An electron and a repulsive charge in a hard sphere with an electric field and a magnetic field

In atomic units and without spin, H = ½(p + A)² + 1/r + 0.2z, with A = (−y, x, 0), in the continuum ball r < 3, with ψ = 0 at its wall. Enclose E, the lowest level with L_z = 0. Levels are counted within that sector.

Bounds are rounded outwards (lower ones and floors down, upper ones up). Gaps come from the printed numbers.

Split off U = 0.2z + 0.5(x² + y²), which is at least −0.6 in the ball. The rest, including L_z, separates, and local energies bound its first levels:
level | orbital | at least | with U = −0.6
1 | 1s | 1.279 | 0.679
2 | 2p | 1.720 | 1.120
3 | 3d | 2.382 | 1.782
4 | 2s | 3.173 | 2.573

Try f = (3 − r)Y(0, 0), where Y(ℓ, m) are normalized spherical harmonics with Condon–Shortley signs.
  zY(0, 0) = r[(√3/3)Y(1, 0)], and ⟨r⟩ = 3/2.
  (x² + y²)Y(0, 0) = r²[(2/3)Y(0, 0) − (2√5/15)Y(2, 0)], and ⟨r²⟩ = 18/7.
With ⟨½p²⟩ = 5/9 and ⟨1/r⟩ = 5/6, E ≤ 5/9 + 5/6 + 6/7 ≤ 2.247, and the variance is 0.8679. Temple's bound E ≥ ⟨H⟩ − variance/(ρ − ⟨H⟩) needs a floor ρ under level 2 but above ⟨H⟩, and 1.120 is too low.

To raise it, replace U by sU − 0.6(1 − s), so that every level rises with s. A floor ρ for one level then stays valid at larger s. There, each negative root of (H − ρ)v = μ(H − ρ)²v in a basis gives a floor ρ + 1/μ for one of the levels below (Lehmann). With 105 polynomials, and each s chosen beforehand from their Ritz values:
s | floor used | new floors, from level 1 | seconds, given the matrices
0.5 | 2.573 for level 4 | 1.375, 1.761, 2.519 | 0.004
1 | 2.519 for level 3 | 1.866, 2.399 | 0.004
With ρ = 2.399 as the floor for level 2, the single function f gives about 2.2460 − 0.8679/0.153, so E ≥ −3.5. Four orthogonal functions, each normalized, do better:
function | row of H | row of H² | coefficient
(3 − r)Y(0, 0) | 2.246, 0.185, −0.463, 0 | 5.913, 0.818, −2.872, −0.201 | 10
r(3 − r)Y(1, 0) | 0.185, 2.500, 0.200, −0.543 | 0.818, 7.235, 0.998, −4.194 | −6
r²(3 − r)Y(2, 0) | −0.463, 0.200, 3.591, 0.217 | −2.872, 0.998, 16.095, 1.610 | 3
r³(3 − r)Y(3, 0) | 0, −0.543, 0.217, 4.783 | −0.201, −4.194, 1.610, 29.541 | −1
That mixture has ⟨H⟩ ≈ 286.704/146 ≈ 1.964, ⟨H²⟩ ≈ 663.78/146 ≈ 4.546 and variance 0.689, so 0.3 ≤ E ≤ 2.0.

Lehmann's lower bound is Temple's for the best mixture. Here it and Ritz's upper bound use polynomials in r, x, y and z that vanish at the wall, and Δ ≈ 0.532 is the distance to level 2.
degree | functions | Lehmann from 2.399 | Ritz | gap/Δ | seconds, given the matrices
1 | 1 | −3.5 | 2.3 | 11 | 0.002
2 | 3 | −1.5 | 2.2 | 7.0 | 0.003
3 | 6 | 1.42 | 1.95 | 1.0 | 0.002
4 | 10 | 1.77 | 1.90 | 0.24 | 0.003
5 | 15 | 1.822 | 1.873 | 0.096 | 0.003
7 | 28 | 1.8653 | 1.8671 | 0.0034 | 0.003
9 | 45 | 1.866857 | 1.866897 | 7.5e-5 | 0.004
11 | 66 | 1.86689416 | 1.86689494 | 1.5e-6 | 0.005
14 | 105 | 1.86689491696 | 1.86689491736 | 7.5e-10 | 0.007
The first floor, 1.120, is below E itself.

The best function has ⟨z⟩ ≈ −1.21 (f has 0) and ⟨x² + y²⟩ ≈ 0.990 (f has 1.71), and its largest weights are 0.5878 on Y(0, 0), 0.2637 on Y(1, 0), 0.1229 on Y(2, 0), 0.0207 on Y(3, 0) and 0.0043 on Y(4, 0) (uncertified).

Scaling the applied fields:
factor | steps in s | level 2's floor before | after | lower | upper
0.1 | 1 | 1.660 | 1.728 | 1.28915 | 1.28916
0.3 | 1 | 1.540 | 1.787 | 1.36082 | 1.36083
0.7 | 2 | 1.300 | 2.074 | 1.63689 | 1.63690
1 | 2 | 1.120 | 2.399 | 1.86689 | 1.86690
1.3 | 3 | 0.940 | 2.765 | 2.08558 | 2.08559